A ground-state bootstrap for a spin-½ chain of period two with XZZ, YZY, ZXX and XX terms

Each cell n ∈ ℤ has two spins ½, with Pauli matrices (Xₙ, Yₙ, Zₙ) and (X′ₙ, Y′ₙ, Z′ₙ), and

H = Σₙ [X′ₙZₙ₊₁Z′ₙ₊₁ − YₙZ′ₙYₙ₊₁ − ZₙX′ₙXₙ₊₁ + X′ₙXₙ₊₁].

Without a trial state, bound ⟨X′ₙXₙ₊₁⟩ and the energy per cell, e, in every translation-invariant ground state.

Bounds are rounded outwards (lower ones down, upper ones up). Widths and percentages come from the printed bounds.

A ground state is stationary and no local operator A can lower its energy, so ⟨[H, A]⟩ = 0 and ⟨A†[H, A]⟩ ≥ 0. For example,

[H, Xₙ] = 2i(Yₙ₋₁Z′ₙ₋₁Zₙ + X′ₙ₋₁YₙZ′ₙ − YₙX′ₙXₙ₊₁ + ZₙZ′ₙYₙ₊₁),
[H, Zₙ] = 2i(−X′ₙ₋₁Yₙ − Yₙ₋₁Z′ₙ₋₁Xₙ + Zₙ₋₁X′ₙ₋₁Yₙ − XₙZ′ₙYₙ₊₁),
[H, X′ₙ] = 2i(X′ₙ₋₁ZₙY′ₙ − YₙY′ₙYₙ₊₁),
[H, Z′ₙ] = 2i(−Y′ₙXₙ₊₁ + ZₙY′ₙXₙ₊₁ − Y′ₙZₙ₊₁Z′ₙ₊₁).

A semidefinite program over locally translation-invariant density matrices on four spins (ordered 1, 1′, 2, …) gives only ⟨X′ₙXₙ₊₁⟩ ≥ −1. Each line adds one equation, or the real part of one inequality, rescaled and with its strings translated to the origin. It was picked for its gain and brevity, from up to 12 violated ones tried at that step. Its value at the previous optimum and the program's new bound follow. Any last steps that gained almost nothing are left out.
- A = X₁ − iY₁: ⟨X′₁X₂ − 2X′₁Z′₂ + 2Y₁Z′₁Y₂ + 3Z₁X′₁X₂ − 2X′₁Z₂Z′₂⟩ ≥ 0 (was −1.00), and still ⟨X′ₙXₙ₊₁⟩ ≥ −1.
- A = Y₁Z′₁: ⟨X′₁X₂ + Y₁Y′₁X₂ − X′₁Z₂Z′₂ + Y₁Y′₁Z₂Z′₂ + Z₁X′₁Z₂Z′₂⟩ = 0 (was −1.00), and now ⟨X′ₙXₙ₊₁⟩ ≥ −0.991.

Starting afresh from ⟨X′ₙXₙ₊₁⟩ ≤ 1:
- A = Z′₁: ⟨X′₁X₂ − Z₁X′₁X₂ + X′₁Z₂Z′₂⟩ ≤ 0 (was 1.00), and now ⟨X′ₙXₙ₊₁⟩ ≤ 0.860.
- A = Y₁Z′₁: ⟨X′₁X₂ + Y₁Y′₁X₂ − X′₁Z₂Z′₂ + Y₁Y′₁Z₂Z′₂ + Z₁X′₁Z₂Z′₂⟩ = 0 (was 0.57), and now ⟨X′ₙXₙ₊₁⟩ ≤ 0.834.
- A = X₁ + iY₁: ⟨3X′₁X₂ − 2X′₁Z′₂ − 2Y₁Z′₁Y₂ − 3Z₁X′₁X₂ + 2X′₁Z₂Z′₂⟩ ≤ 0 (was 0.94), and now ⟨X′ₙXₙ₊₁⟩ ≤ 0.809.
- A = X₁ + 2iY₁: ⟨8X′₁X₂ − 4X′₁Z′₂ − 2Y₁Z′₁Y₂ − 9Z₁X′₁X₂ + 5X′₁Z₂Z′₂⟩ ≤ 0 (was 0.67), and now ⟨X′ₙXₙ₊₁⟩ ≤ 0.792.

Starting afresh from e ≤ 2.609:
- A = Y′₁: ⟨X′₁X₂ − Y₁Z′₁Y₂ − Z₁X′₁X₂ + 2X′₁Z₂Z′₂⟩ ≤ 0 (was 3.31), and now e ≤ 0.850.
- A = Z₁: ⟨X′₁X₂ − 2Y₁Z′₁Y₂ − Z₁X′₁X₂⟩ ≤ 0 (was 2.63), and now e ≤ 0.333.
- A = Z′₁: ⟨X′₁X₂ − Z₁X′₁X₂ + X′₁Z₂Z′₂⟩ ≤ 0 (was 1.00), and now e ≤ 0.001.

The state may be averaged over complex conjugation and over the Pauli strings that commute with H, which settles many equations. With the remaining ones that fit the window (for single strings A within it), and the inequalities of all A on k adjacent spins, the bounds are as follows. Widths are those of e, relative to the estimate |e| ≈ 1.8739 from the trial state below.

spins | k | equations | ⟨X′ₙXₙ₊₁⟩ | e | width / |e| | time
4 | 1 | 6 | −0.987 to 0.782 | −2.609 to 0.001 | 139% | 0.1 s
5 | 2 | 28 | −0.822 to 0.420 | −1.9449 to −0.103 | 98% | 1 s

A matrix-product state of bond dimension 32 has ⟨X′ₙXₙ₊₁⟩ = −0.6198 and proves e ≤ −1.8739. On five spins:

conditions | ⟨X′ₙXₙ₊₁⟩
equations only | −0.879 to 0.879
equations, k = 1 | −0.879 to 0.606
equations, k = 2 | −0.822 to 0.420
e ≤ −1.8739 only | −0.767 to −0.322
equations, k = 2, e ≤ −1.8739 | −0.701 to −0.421

The interval from commutators, of width 1.242, is 2.8 times wider than the one from the trial energy, of width 0.445. On five spins positivity alone gives e ≥ −1.9620, and commutators raise that to −1.9449, closing about 19% of its gap to −1.8739. Without a trial state, the best bounds are −0.822 ≤ ⟨X′ₙXₙ₊₁⟩ ≤ 0.420 and −1.9449 ≤ e ≤ −0.103. They come from the first table's row for five spins. The programs' certificates are not printed.